Stark shift of indole at 2 kV/cm

Treat indole (SMILES c1ccc2[nH]ccc2c1) as a rigid rotor with principal axes a, b and c, ignoring nuclear spin. Its calculated dipole (B3LYP/def2-SVPD) is 1.52 D along the a axis and 1.52 D along the b axis. With no angular momentum about the field, a state is a function of the field's direction n = (x, y, z) in the frame (a, b, c). In GHz, with its rounded rotational constants, a coupling of 0.5034 per D·kV/cm and L = −i n×∇ on the unit sphere,

H = 3.86 L_x² + 1.63 L_y² + 1.14 L_z² − 1.53x − 1.53y.

Bound its lowest eigenvalue E, and how well 2 kV/cm orients the dipole. All claims are about this model, not about experiment.

Bounds, including derived ones and any figure marked "at least", are rounded outwards (lower ones down, upper ones up), and the field term's minimum is rounded down. Gaps and percentages come from the printed bounds.

The field term alone gives E ≥ −2.16375. To use the kinetic energy, take Barta's bound E ≥ min Hψ/ψ with ψ = exp(k·n). The linear part of this local energy is (2.77k_x − 1.53)x + (5k_y − 1.53)y, when k_z = 0, and the rest is −3.86(n×k)_x² − 1.63(n×k)_y² − 1.14(n×k)_z². Cancelling the linear part, with k ≈ (0.552, 0.306, 0), proves E ≥ −0.859. The better choice k = (0.4, 0.25, 0) has

Hψ/ψ ≈ −0.422x − 0.28y − 0.0713x² + 0.228xy − 0.1824y² − 0.5021z².

Add 0.503(x² + y² + z² − 1), which is zero, and complete the squares:

0.4318(x + 0.264y − 0.4887)² + 0.2905(y − 0.2901)² + 0.00095z² − 0.6306.

Done in exact fractions, this gives E ≥ −0.631.

From above, k = (0.5, 0.29, 0) has |⟨n⟩| = coth 2|k| − 1/(2|k|) = 0.354866, with |k| = 0.578014, and energy (0.354866/0.578014)(1.385·0.5² + 2.5·0.29² − 1.53·0.5 − 1.53·0.29). Hence E ≤ −0.4004.

For a convergent ladder, keep the spherical harmonics up to J, and within the rest replace the field term by its minimum, about −2.16375. That lowers H and leaves only shell J + 1 coupled; higher shells lie above 1.14(J + 2)(J + 3) − 2.16375. At J = 0 the coupled levels solve E = −1.53²/[3(0.606 − E)] − 1.53²/[3(2.836 − E)], the rest of shell 1 lies at 3.326, and the bound is the least of all these.

J | lower | Ritz (upper) | gap/|E| | time
0 | −0.78 | 0 | 194% | 5 ms
1 | −0.406 | −0.391 | 3.7% | 6 ms
2 | −0.402876 | −0.402800 | 0.019% | 6 ms
3 | −0.40286735 | −0.40286720 | 3.7×10⁻⁵% | 6 ms
4 | −0.40286734 | −0.40286733 | 2.5×10⁻⁶% | 6 ms

So the exponentials miss E by 57% from below and 0.61% from above, and the ladder passes them at J = 1 and J = 2. Second-order perturbation theory, −(1.53²/2.77 + 1.53²/5)/3 = −0.4378, is too low by at least 0.034. Harmonic libration about the field, with quanta 2.221 and 3.447, gives half their sum less 2.16375, or 0.6703, too high by at least 1.0. Taken alone, the dipole along a gives [−0.26361, −0.26360] and the dipole along b gives [−0.15284, −0.15283]; their sum is too low by at least 0.013.

E is concave in the field, and its slope against the relative field is −√(1.53² + 1.53²)⟨cos⟩, for the angle between dipole and field. At 1.98 and 2.02 kV/cm it is at least −0.395421 and −0.41037, against at most −0.402867 midway. So (−0.395421 + 0.402867)/0.01 ≤ √(1.53² + 1.53²)⟨cos⟩ ≤ (−0.402867 + 0.41037)/0.01, and for indole ⟨cos⟩ lies in [0.3441, 0.3468]. The last Ritz state has ⟨n⟩ = (0.309, 0.179, 0), uncertified, for a dipole along (0.707, 0.707, 0). The next eigenvalue of this H, 2.77 above E without a field, lies in [2.831125, 2.831126] by the last row's matrices, which is 3.23399 to 3.23400 above it.

Gaps and ratios use the printed bounds unless stated. Intermediate decimals and uncertified values are each rounded from full precision, but the libration estimate uses the printed ones. The comparisons with E use the table's best bounds, which are tighter than the worked exponentials'.